Temple and Lehmann bounds for the smeared Cornell potential for strangeonium in the s wave

In the continuum in three dimensions, H = −2∇² + V(r), in GeV and GeV⁻¹, for two quarks of mass 0.5, with V(r) = −0.6 erf(0.5r)/r + 0.18r. Bound the lowest level E with ℓ = 0, using N-term polynomials in r times r e^(−0.4r) or in r² times r e^(−0.06r²) as reduced radial functions. Errors are relative to the kinetic energy.

Bounds are rounded outwards (lower ones down, upper ones up), and Temple's parameter ρ is rounded down. Errors and the gap come from the printed numbers.

Temple's bound, E ≥ ⟨H⟩ − σ²/(ρ − ⟨H⟩) with σ² = ⟨H²⟩ − ⟨H⟩², follows from (H − E)(H − ρ) ≥ 0. It needs a ρ above ⟨H⟩ and no higher than the rest of this sector's spectrum. Interval arithmetic shows V ≥ 2.1246 − 0.00221088/sinh²(0.14r) − 2.1952 sech²(0.14r). That Pöschl–Teller potential, a constant plus 2[α²s(s − 1)/sinh²(αr) − α²b(b + 1) sech²(αr)] with α = 0.14, s = 0.94 and b = 7, adds 2[−α²(b − s − 2n)²] to that constant for n nodes. It therefore has its second level at 2.1246 + 2[−(0.14·4.06)²] ≈ 1.4784, so take ρ = 1.47. For reference, node counting gives 0.7490931 < E < 0.7490932, with a kinetic energy near 0.357. The tables give the N-term Ritz upper bound, that state's variance and Temple bound, and Lehmann's lower bound. Brackets give errors from the middle of the node count's interval.

For u = r e^(−0.4r), Hu/u = 1.6/r − 0.32 + 0.18r − 0.6 erf(0.5r)/r. ⟨1/r⟩ = 2/5 = 0.4, ⟨r⟩ = 15/4 = 3.75 and ⟨erf(0.5r)/r⟩ ≈ 0.306302, so ⟨H⟩ ≈ 0.811219. The square is 2.56/r² − 1.024/r + 0.6784 − 0.1152r + 0.0324r² − 1.92 erf(0.5r)/r² + 0.384 erf(0.5r)/r − 0.216 erf(0.5r) + 0.36 erf²(0.5r)/r², so ⟨H²⟩ ≈ 0.81920 − 0.40960 + 0.67840 − 0.43200 + 0.60750 − 0.30050 + 0.11762 − 0.19477 + 0.03922 ≈ 0.9251 and σ² ≈ 0.2670. Temple subtracts 0.2670/0.6588 ≈ 0.4053.
With u normalized and ru added, the matrices of 1, H and H² are S ≈ [[1, 3.75], [3.75, 18.75]], H ≈ [[0.811219, 3.23397], [3.23397, 20.9298]] and G ≈ [[0.925068, 2.67114], [2.67114, 28.7976]]. From the unrounded entries, Ritz's equation is λ² − 2.53555λ + 1.39096 ≈ 0. Lehmann's bound, the best Temple bound in the span, is the root below ρ of det(G − ρH − λ(H − ρS)), here λ² − 7.80856λ + 4.63549 ≈ 0.
N | Ritz | its σ² | its Temple bound | Lehmann
1 | 0.8113 (17%) | 0.267 | 0.405 (96%) | 0.405 (96%)
2 | 0.803 (15%) | 0.385 | 0.225 (147%) | 0.647 (29%)
3 | 0.772 (6.4%) | 0.0974 | 0.632 (33%) | 0.738 (3.1%)
4 | 0.7524 (0.93%) | 0.00889 | 0.7400 (2.5%) | 0.7456 (0.98%)
6 | 0.74983 (0.21%) | 0.0151 | 0.728 (5.9%) | 0.7471 (0.56%)
8 | 0.749158 (0.018%) | 0.000548 | 0.74839 (0.20%) | 0.74887 (0.063%)
At N = 8 (2.9 s), the Ritz state's innermost 1% of probability carries 52% of σ², and its outermost 1% carries 34%.

For u = r e^(−0.06r²), Hu/u = 0.72 + 0.18r − 0.0288r² − 0.6 erf(0.5r)/r. ⟨r⟩ = 10√3/(3√π) ≈ 3.25735, ⟨r²⟩ = 25/2 = 12.5 and ⟨erf(0.5r)/r⟩ ≈ 0.321303, so ⟨H⟩ ≈ 0.753541. The square is 0.5184 + 0.2592r − 0.009072r² − 0.010368r³ + 0.00082944r⁴ − 0.864 erf(0.5r)/r − 0.216 erf(0.5r) + 0.03456r erf(0.5r) + 0.36 erf²(0.5r)/r², so ⟨H²⟩ ≈ 0.518400 + 0.844305 − 0.113400 − 0.562870 + 0.216000 − 0.277606 − 0.197055 + 0.107541 + 0.040806 ≈ 0.576121 and σ² ≈ 0.008297. Temple subtracts 0.008297/0.7165 ≈ 0.01158.
Adding r²u gives S ≈ [[1, 12.5], [12.5, 260.417]], H ≈ [[0.753541, 9.40502], [9.40502, 280.878]] and G ≈ [[0.576121, 7.23759], [7.23759, 351.481]]. From the unrounded entries, Ritz's equation is λ² − 2.32308λ + 1.18271 ≈ 0. Lehmann's is λ² − 2.69229λ + 1.44768 ≈ 0.
N | Ritz | its σ² | its Temple bound | Lehmann
1 | 0.75355 (1.2%) | 0.00830 | 0.7419 (2.0%) | 0.7419 (2.0%)
2 | 0.75354 (1.2%) | 0.00832 | 0.7419 (2.0%) | 0.7424 (1.9%)
3 | 0.74953 (0.12%) | 0.00162 | 0.7472 (0.53%) | 0.7475 (0.45%)
4 | 0.74936 (0.075%) | 0.00108 | 0.7478 (0.36%) | 0.7479 (0.33%)
6 | 0.749136 (0.012%) | 0.000284 | 0.74874 (0.099%) | 0.74875 (0.096%)
8 | 0.749105 (0.0033%) | 0.000109 | 0.74895 (0.040%) | 0.74895 (0.040%)
At N = 8 (2.9 s), the Ritz state's innermost 1% of probability carries 35% of σ², and its outermost 1% carries 9%. The node count's ρ = 1.515 would take Lehmann's bound to 0.749048 (0.013%).

With ρ = 1.47, the tables give at best 0.74895 ≤ E ≤ 0.749105, a gap of 0.043%.